A moment bootstrap for the attractive Hubbard model on the square lattice with flux π at n = 1

Spin-½ electrons move on an infinite two-dimensional lattice with sites A and B in each cell. Each cell's bonds, with the far end's cell offset in brackets, are of two types:
  α: A–B, B–A(1,0), with t = 1
  β: A–A(0,1), with t = 1; B–B(0,1), with t = −1
Each site has four bonds.

  H = −Σ_bonds t T_ij + Σ_sites (U/2) q_i²,

with T_ij = Σ_σ (c†_iσ c_jσ + h.c.) and q_i = n_i − 1. Here U = −3. There is n = 1 electron per site, and e is the ground-state energy per site. Which families of operators raise the lower bound on e most?

Bounds on e are rounded outwards (lower ones down, upper ones up). Gaps and percentages come from the rounded bounds.

For any operators O_a, the matrix ⟨O_a† O_b⟩ is positive semidefinite. The expectation values (moments) of a ground state averaged over the symmetries of H, particle–hole included, obey this. So the least energy of all symmetric moments that do, and that have the given density, is a lower bound, which a sum of squares certifies. Symmetries may change signs of c, so within a type a hopping on a bond of opposite t counts with a minus sign. Sites are named by position, so B10 is site B of cell (1,0). The equation of motion
  [c↑(A11), H] = −[c↑(B01) + c↑(A10) + c↑(B11) + c↑(A12)] − 3(n↓(A11) − ½) c↑(A11)
suggests which O to try.

Positive density matrices on single bonds, kept throughout, give e ≥ −4.8198. At that optimum the amplitudes g = ⟨c†_i↑ c_j↑⟩ around a site have Σg² = 4 × 0.4914² ≈ 0.966, above Pauli's limit ⟨n↑⟩(1 − ⟨n↑⟩) = 0.500 × 0.500 ≈ 0.250. Operators are taken from windows: those of radius 0 to 2, counted in bonds, around the sites A00 B00 A01 B01 A02 hold 5, 14 and 27 sites. Taking as O every c_i and c†_i in the largest window gives −3.3408. That optimum has Σg² = 4 × 0.242² ≈ 0.234. The site is empty, spin up, spin down or doubly occupied with probabilities 0.469, 0.031, 0.031 and 0.469, for which Cauchy–Schwarz allows 0.031(√0.469 + √0.469)² ≈ 0.058, so no state has these moments. Adding b_iσ = (2n_i,−σ − 1)c_iσ gives −2.8332. With windows of radius 0, 1 and 2 this bound is −3.3118, −2.8623 and −2.8332.

Upper bounds come from trial states. Uncorrelated sites, filled at random so as to minimize just the on-site terms, have energy −1.5. A Hartree–Fock state with no appreciable local spins and about equal densities on all sites gives e ≤ −2.6660. Separate strips holding 7/8 of the bonds, in matrix-product states of bond dimension 120, give e ≤ −2.6193. A gap is the distance from a lower bound to −2.6660, relative to the energy −1.5 + 2.6660 = 1.1660 gained over the uncorrelated sites.

Each round now tries every remaining family and keeps the best. One-site operators fill the window of radius 2, and the others that of radius 1, which has 19 bonds. Here a pair i, j is a bond; l is two bonds from i; S is the spin. Adjoints and all spin components are included. The 4-site ρ is the density matrix of the sites A00 B00 A01 B01. A ground state also has ⟨[H, O]⟩ = 0, which is tried for number-conserving O of low degree whose equation needs no new moments. Each entry is the rise of the rounded lower bound, in percent of the distance 0.1672 from −2.8332 to the upper bound, and 0 stands for anything under 0.05.
family | new moments at first | round 1 | round 2 | round 3 | round 4 | round 5 | round 6
{n_i, n_i², S_i, c†_i c_j} | 241 | 0 | 0 | 0 | 0.2 | 0.1 | 0
{c_i c_i, c_i c_j} | 91 | 0 | 0 | 0 | 0 | 0.2 | 0.2
q_i c_j | 121 | 11.9 | 3.9 | 1.0 | kept | kept | kept
S_i c_j | 166 | 14.7 | kept | kept | kept | kept | kept
c†_i c_j c_j | 120 | 3.4 | 0.5 | 0.3 | 3.1 | kept | kept
S_i S_j | 87 | 0 | 0 | 0 | 0 | 0 | 0
S_i b_j | 166 | 12.9 | 6.6 | kept | kept | kept | kept
q_i b_j | 121 | 7.6 | 2.8 | 0.4 | 1.1 | 0.7 | 0.6
c_i c_l | 141 | 0 | 0 | 0 | 0 | 0 | 0
S_i S_l | 182 | 0 | 0 | 0 | 0 | 0 | 0
4-site ρ | 160 | 0 | 0 | 0 | 0 | 0.2 | 0.1
⟨[H, O]⟩ = 0 | 0 | 0.1 | 0.1 | 0 | 0 | 1.0 | kept
Once q_i c_j is in, the gain from c†_i c_j c_j grows from 0.3% to 3.1%. Once c†_i c_j c_j is in, the gain from ⟨[H, O]⟩ = 0 grows from 0% to 1.0%. Most of what q_i c_j offered in round 1 is also supplied by S_i c_j.

In the ladder each row adds to those above it. The last columns are some uncertified means at one optimum. Sums and limits use their unrounded values.
added | moments | largest matrix | seconds for this solve alone | lower bound | gap | q_i² | T_ij on α | T_ij on β | S_i·S_j on α | S_i·S_j on β | Σg² | its Cauchy–Schwarz limit
bonds only | 13 | 4 | <0.1 | −4.8198 | 185% | 0.592 | 1.966 | 1.966 | −0.306 | −0.306 | 0.966 | 0.242
c_i | 28 | 27 | <0.1 | −3.3408 | 58% | 0.938 | 0.967 | 0.967 | −0.047 | −0.047 | 0.234 | 0.058
b_i | 57 | 54 | <0.1 | −2.8332 | 14% | 0.690 | 0.905 | 0.894 | −0.125 | −0.124 | 0.202 | 0.214
S_i c_j | 223 | 92 | 0.2 | −2.8086 | 12% | 0.660 | 0.917 | 0.902 | −0.056 | −0.053 | 0.207 | 0.224
S_i b_j | 515 | 130 | 0.6 | −2.7975 | 11% | 0.655 | 0.916 | 0.899 | −0.058 | −0.056 | 0.206 | 0.226
q_i c_j | 768 | 168 | 1 | −2.7959 | 11% | 0.652 | 0.917 | 0.900 | −0.058 | −0.056 | 0.206 | 0.227
c†_i c_j c_j | 1087 | 206 | 4 | −2.7908 | 11% | 0.642 | 0.924 | 0.904 | −0.059 | −0.057 | 0.209 | 0.230
⟨[H, O]⟩ = 0 | 1087 | 206 | 3 | −2.7891 | 11% | 0.638 | 0.925 | 0.907 | −0.060 | −0.058 | 0.210 | 0.231
q_i b_j | 1461 | 244 | 5 | −2.7881 | 10% | 0.635 | 0.927 | 0.909 | −0.060 | −0.058 | 0.211 | 0.232
A spin with four neighbours has Σ_j S_i·S_j ≥ −1.5. In the row 'b_i', a site holds a spin with probability 0.310, which allows −0.465, yet the sum is −0.497. The later rows respect this to 0.01.

From the bound −2.7881 after round 6, leaving out c_i costs 0.0925; b_i costs 0.0627; q_i c_j costs 0.0062; c†_i c_j c_j costs 0.0059; S_i c_j costs 0.0036; ⟨[H, O]⟩ = 0 costs 0.0016; q_i b_j costs 0.0010; S_i b_j costs 0.0009.

The gap 0.1221 of the best bound splits among the terms of H by the difference of their uncertified means (each T as on the first bond of its type):
term | coefficient per site | mean in the bound | in the best trial state | part of the gap
q_i² | −1.5 | 0.6345 | 0.5000 | 0.202
T_ij on α bonds | −1 | 0.9271 | 0.9581 | −0.031
T_ij on β bonds | −1 | 0.9091 | 0.9580 | −0.049

Result: −2.7881 ≤ e ≤ −2.6660, a gap of 10%.